Testing six moments of three qubits

X, Y, Z are Pauli matrices. Does any state have these means?
  (a) ⟨Z₂⟩ = 1, ⟨X₁X₃⟩ = 0.5, ⟨Z₁X₃⟩ = −0.8, ⟨X₁X₂Z₃⟩ = −0.3, ⟨Z₁X₂Z₃⟩ = −0.5, ⟨Z₁Z₂X₃⟩ = −0.8
  (b) ⟨Z₂⟩ = −0.4, ⟨X₁X₃⟩ = 0.3, ⟨Z₁X₃⟩ = 0.8, ⟨X₁X₂Z₃⟩ = −0.1, ⟨Z₁X₂Z₃⟩ = −0.1, ⟨Z₁Z₂X₃⟩ = −0.4
  (c) ⟨Z₂⟩ = 0.8, ⟨X₁X₃⟩ = −0.2, ⟨Z₁X₃⟩ = −0.2, ⟨X₁X₂Z₃⟩ = 0.6, ⟨Z₁X₂Z₃⟩ = 0.3, ⟨Z₁Z₂X₃⟩ = 0.3
  (d) ⟨Z₂⟩ = −0.6, ⟨X₁X₃⟩ = −0.8, ⟨Z₁X₃⟩ = 0, ⟨X₁X₂Z₃⟩ = 0.2, ⟨Z₁X₂Z₃⟩ = 0.8, ⟨Z₁Z₂X₃⟩ = 0.4

(a) For A = x₁·Z₁X₂ + x₂·Z₃ + x₃·iY₁Z₃ + x₄·Z₂Z₃ + x₅·iZ₁Y₃ with real x, every state has ⟨A†A⟩ = xᵀMx ≥ 0. Here Mᵢⱼ is the real part of ⟨Oᵢ†Oⱼ⟩, for the operators O in A:
  M₁₁ = 1; M₁₂ = ⟨Z₁X₂Z₃⟩; M₁₃ = ⟨X₁X₂Z₃⟩; M₁₄ = 0; M₁₅ = 0
  M₂₂ = 1; M₂₃ = 0; M₂₄ = ⟨Z₂⟩; M₂₅ = ⟨Z₁X₃⟩
  M₃₃ = 1; M₃₄ = 0; M₃₅ = ⟨X₁X₃⟩
  M₄₄ = 1; M₄₅ = ⟨Z₁Z₂X₃⟩
  M₅₅ = 1
With the given numbers, M = [[1, −0.5, −0.3, 0, 0], [−0.5, 1, 0, 1, −0.8], [−0.3, 0, 1, 0, 0.5], [0, 1, 0, 1, −0.8], [0, −0.8, 0.5, −0.8, 1]]. No principal 2 × 2 minor is negative. Completing squares,
  10xᵀMx = (2/5)(5x₂ + 5x₄ − 4x₅)² + (1/90)(25x₃ + 18x₅)² + (1/990)(−54x₁ + 55x₃)² + (1/21340)(388x₁ − 275x₂)² − (1375/388)x₂².

The squared forms are independent, so a negative coefficient makes xᵀMx negative for some x, and no state has these means. For example, A = Z₁X₂ + 2Z₃ − 2Z₂Z₃ demands 9 + 4⟨Z₁X₂Z₃⟩ − 8⟨Z₂⟩ ≥ 0, but 9 + 4·(−0.5) − 8 = −1.

(b) With the given numbers, M = [[1, −0.1, −0.1, 0, 0], [−0.1, 1, 0, −0.4, 0.8], [−0.1, 0, 1, 0, 0.3], [0, −0.4, 0, 1, −0.4], [0, 0.8, 0.3, −0.4, 1]]. Completing squares,
  10xᵀMx = (2/5)(−2x₂ + 5x₄ − 2x₅)² + (1/10)(10x₁ − x₂ − x₃)² + (1/210)(32x₂ + 15x₃ + 42x₅)² + (1/43260)(−167x₂ + 618x₃)² + (1145/412)x₂².

No square has a negative coefficient, which proves nothing by itself. But the means are those of |↑↑↓⟩ + |↑↓↑⟩ + |↓↑↑⟩ − 2|↓↑↓⟩ − 3|↓↓↑⟩ + 2|↓↓↓⟩ (with Z = 1 on ↑), of squared norm 20.

(c) With the given numbers, M = [[1, 0.3, 0.6, 0, 0], [0.3, 1, 0, 0.8, −0.2], [0.6, 0, 1, 0, −0.2], [0, 0.8, 0, 1, 0.3], [0, −0.2, −0.2, 0.3, 1]]. Completing squares,
  10xᵀMx = (2/5)(3x₁ + 5x₃ − x₅)² + (1/10)(8x₂ + 10x₄ + 3x₅)² + (1/90)(15x₁ + 18x₂ − 22x₅)² + (1/3510)(117x₁ + 146x₅)² − (1931/702)x₅².

No state has these means: A = Z₁X₂ − 2Z₃ − iY₁Z₃ + 2Z₂Z₃ − iZ₁Y₃ demands 11 − 4⟨Z₁X₂Z₃⟩ − 2⟨X₁X₂Z₃⟩ − 8⟨Z₂⟩ + 4⟨Z₁X₃⟩ + 2⟨X₁X₃⟩ − 4⟨Z₁Z₂X₃⟩ ≥ 0, but 11 − 4·0.3 − 2·0.6 − 8·0.8 + 4·(−0.2) + 2·(−0.2) − 4·0.3 = −0.2.

(d) With the given numbers, M = [[1, 0.8, 0.2, 0, 0], [0.8, 1, 0, −0.6, 0], [0.2, 0, 1, 0, −0.8], [0, −0.6, 0, 1, 0.4], [0, 0, −0.8, 0.4, 1]]. Completing squares,
  5xᵀMx = (1/5)(5x₁ + 4x₂ + x₃)² + (1/5)(−3x₂ + 5x₄ + 2x₅)² + (2/15)(−x₂ + 6x₃ − 5x₅)² + (1/195)(8x₂ + 13x₅)² − (6/13)x₂².

No state has these means: A = 2Z₁X₂ − 3Z₃ + iY₁Z₃ − 2Z₂Z₃ + iZ₁Y₃ demands 19 − 12⟨Z₁X₂Z₃⟩ + 4⟨X₁X₂Z₃⟩ + 12⟨Z₂⟩ − 6⟨Z₁X₃⟩ + 2⟨X₁X₃⟩ − 4⟨Z₁Z₂X₃⟩ ≥ 0, but 19 − 12·0.8 + 4·0.2 + 12·(−0.6) + 2·(−0.8) − 4·0.4 = −0.2.